A one-dimensional cluster A₃B with contact forces

The real line holds three bosons A of mass 4 and one particle B of mass 9. H = Σpᵢ²/2mᵢ + Σgᵢⱼδ(xᵢ − xⱼ) over six pairs (ħ = 1), where g(AA) = −1 and g(AB) = −2. Is A₃B stable, and where is the bottom E of its spectrum?

Decimal bounds, including those on the margin of stability, are rounded outwards (lower ones down, upper ones up). Percentages come from the printed bounds.

A pair of reduced mass μ has the cusp exp(−κ|x|), with κ = −μg: κ(AA) = 1 × 2 = 2 and κ(AB) = 2 × 36/13 = 72/13. So A₂ is bound at −½ × 2 × 1 = −1 and AB is bound at −½ × 72/13 × 2 = −72/13.

Hall–Post: the internal kinetic energy is the sum of the pairs' relative ones with weights (mᵢ + mⱼ)/21, and each weight divides that pair's energy. That gives E ≥ −3 × 1/(8/21) − 3 × (72/13)/(13/21) = −46935/1352 ≥ −34.7153.

Barta: E is at least the least Hψ/ψ of any positive ψ. The product ψ of the six cusps cancels every δ, and decays in each gap at the rate a = Σκ of the pairs spanning it. With vᵢ = −∂ᵢ ln ψ/mᵢ, the two orderings up to reflection have
ordering | a | v | Hψ/ψ = −Σ½mv² | probability
AAAB | 124/13, 196/13, 216/13 | −31/13, −18/13, −5/13, 24/13 | −1922/169 − 648/169 − 50/169 − 2592/169 = −5212/169 | 31/85
AABA | 124/13, 196/13, 124/13 | −31/13, −18/13, 8/13, 31/13 | −1922/169 − 648/169 − 288/169 − 1922/169 = −4780/169 | 54/85
The least value, in AAAB, proves E ≥ −5212/169 ≥ −30.8403. The probabilities go as 1/Πa, and averaging gives E ≤ −32284/1105 ≤ −29.2162.

The v need not be a gradient. Squaring ∂ᵢ + mᵢvᵢ proves E ≥ −max Σ½mv² whenever the separation speeds of two neighbours, before and after their exchange, add up to at least −2g: 2 for AA and 4 for AB. The optimum rounds to this, with v reversed and negated in mirror images.
ordering | v | Σ½mv²
AAAB | −2.34, −1.34, −0.34, 1.79 | 29.19205
AABA | −2.4, −1.4, 0.6, 2.47 | 29.2618
In AABA, for instance, AA has 2 × 1 = 2, AB has 2 + 2 = 4 with ABAA and BA has 1.87 + 2.13 = 4 with AAAB. Hence E ≥ −29.2618.

For an upper bound, let the rate in a gap depend freely on the two groups that it separates: a = 9.6 for A–A₂B, 16.4 for B–A₃ and 15.1 for A₂–AB.
ordering | probability | v | Σ½mv² | contacts Σga
AAAB | 0.3692 | −2.4, −1.375, −0.325, 82/45 | 30.45 | −9.6 − 15.1 − 32.8 = −57.5
AABA | 0.6308 | −2.4, −1.375, 11/18, 2.4 | 28.50 | −9.6 − 30.2 − 19.2 = −59
The unrounded entries give E ≤ −29.2232, and sums of 3, 8 and 24 such functions, with identical particles told apart and then symmetrized, give −29.2268, −29.2278 and −29.2283 (0.78 s).

Against E ≤ −29.2283, relative gaps are 19% for Hall–Post, 5.5% for Barta and 0.024% for the unrounded v, whose bound is −29.2353 (7 ms). Uncertified, the optimum's multipliers (and the trial state) give probability 0.620 (0.626) to AABA and 0.380 (0.374) to AAAB, while ⟨δ⟩ is 5.04 (5.06) for AA and 7.23 (7.21) for AB.

The same bound on the fragments gives thresholds of at least −14.9509 for A + A₂B, −85/13 for A₂ + AB and −4 for B + A₃. So A₃B is stable, by at least 14.2774, or about 49% of |E|.